An electron in a layer with an electric field, a magnetic field and a Robin wall: Temple and Lehmann bounds

In effective atomic units, H = −½ d²/dz² − ½z + 0.125z² acts in the 1D continuum region 0 < z < 4, with ∂ψ/∂z = 0.25ψ at z = 0 and ψ = 0 at z = 4. The electric force is 0.5, towards the right wall. A magnetic field B = 0.5 lies in the plane of the walls, and the momentum along them centres its parabola at z = 0. Enclose E, the lowest level.

Bounds, including intermediate ones, are rounded outwards (lower ones down, upper ones up). Gaps and percentages come from the printed numbers.

If E < ρ ≤ E₂, the second level, then (H − E)(H − ρ) ≥ 0. That gives Temple's E ≥ ⟨H⟩ − variance/(ρ − ⟨H⟩) whenever ⟨H⟩ < ρ. Since −½z + 0.125z² ≥ −0.5, and the second level without it is at least 0.7543, E₂ ≥ 0.2543. Rounding down, take ρ = 0.25.

Put z = 4x and write ψ = f(x). On 0 < x < 1,
  Hf = [−f″ − (64x − 64x²)f]/32.
The measure is dx, and f needs f′(0) = f(0) and f(1) = 0. The first three basis functions are
  f₁ = 1 + x − 2x²,  Hf₁ = 1/8 − 2x + 6x³ − 4x⁴
  f₂ = x² − x³,  Hf₂ = −1/16 + (3/16)x − 2x³ + 4x⁴ − 2x⁵
  f₃ = x³ − x⁴,  Hf₃ = −(3/16)x + (3/8)x² − 2x⁴ + 4x⁵ − 2x⁶
i, j | ⟨fᵢ, fⱼ⟩ | ⟨fᵢ, Hfⱼ⟩ | ⟨Hfᵢ, Hfⱼ⟩
1, 1 | 4/5 | −313/1680 | 247/4032
1, 2 | 1/15 | −61/3360 | 499/80640
2, 2 | 1/105 | 1/5040 | 787/295680
1, 3 | 1/28 | −89/10080 | 5657/887040
2, 3 | 1/168 | 1/1344 | 529/177408
3, 3 | 1/252 | 43/36960 | 22031/5765760

Alone, f₁ has ⟨H⟩ = −313/1344 ≈ −0.2329 and variance 0.02234. Subtracting 0.02234/0.4829 ≈ 0.0463 gives E ≥ −0.2792.
The 2×2 secular equation 107520ε² − 27264ε − 12415 = 0 has roots −0.23590 and 0.48948 (rounded up), so E ≤ −0.23590. Lehmann's vector, which maximizes the Temple bound, is near
  f = f₁ − f₂ = 1 + x − 3x² + x³,
  Hf = 3/16 − (35/16)x + 8x³ − 8x⁴ + 2x⁵,
with ⟨H⟩ = −755/3408 ≈ −0.22154 and variance 0.02715. Subtracting 0.02715/0.4715 ≈ 0.05758 gives E ≥ −0.2792.
The 3×3 secular equation ε³ − 2.16222ε² + 0.310028ε + 0.222834 ≈ 0 has roots −0.24653, 0.46502 and 1.9438 (rounded up), so E ≤ −0.24653. Lehmann's vector is near
  f = f₁ + 7f₂ − 6f₃ = 1 + x + 5x² − 13x³ + 6x⁴,
  Hf = −5/16 + (7/16)x − (9/4)x² − 8x³ + 36x⁴ − 38x⁵ + 12x⁶,
with ⟨H⟩ = −9575/39204 ≈ −0.24424 and variance 0.003185. Subtracting 0.003185/0.4942 ≈ 0.00644 gives E ≥ −0.25068.

More polynomials close the gap, which is given relative to Δ = E₂ − E ≈ 0.684:
functions | Ritz upper | Temple with Ritz's vector | Lehmann lower | gap/Δ | seconds
1 | −0.232 | −0.280 | −0.280 | 0.070 | 0.001
2 | −0.235 | −0.288 | −0.278 | 0.063 | 0.003
3 | −0.2465 | −0.2537 | −0.2502 | 0.0054 | 0.005
4 | −0.2466 | −0.2499 | −0.2485 | 0.0028 | 0.004
6 | −0.246798 | −0.246852 | −0.246829 | 4.5e-5 | 0.008
8 | −0.24679910 | −0.24679956 | −0.24679932 | 3.2e-7 | 0.01
11 | −0.2467991100408 | −0.2467991100683 | −0.2467991100488 | 1.2e-11 | 0.02

The lower bound that each floor gives, with three functions (the last is min Hψ/ψ for a polynomial with one node):
floor | ρ | Lehmann
potential's minimum | 0.2543 | −0.25016
local energy | 0.437 | −0.24882
At ρ = 0.25, raising the lower bound from −0.2502 to −0.2467991100488 closes 92% of the 3-function gap.

Local-energy bounds on the same level as the outer wall moves:
outer wall's z | lower | upper
2.8 | −0.08888 | −0.08887
3.6 | −0.21331 | −0.21330
4 | −0.24680 | −0.24679
5.2 | −0.28212 | −0.28211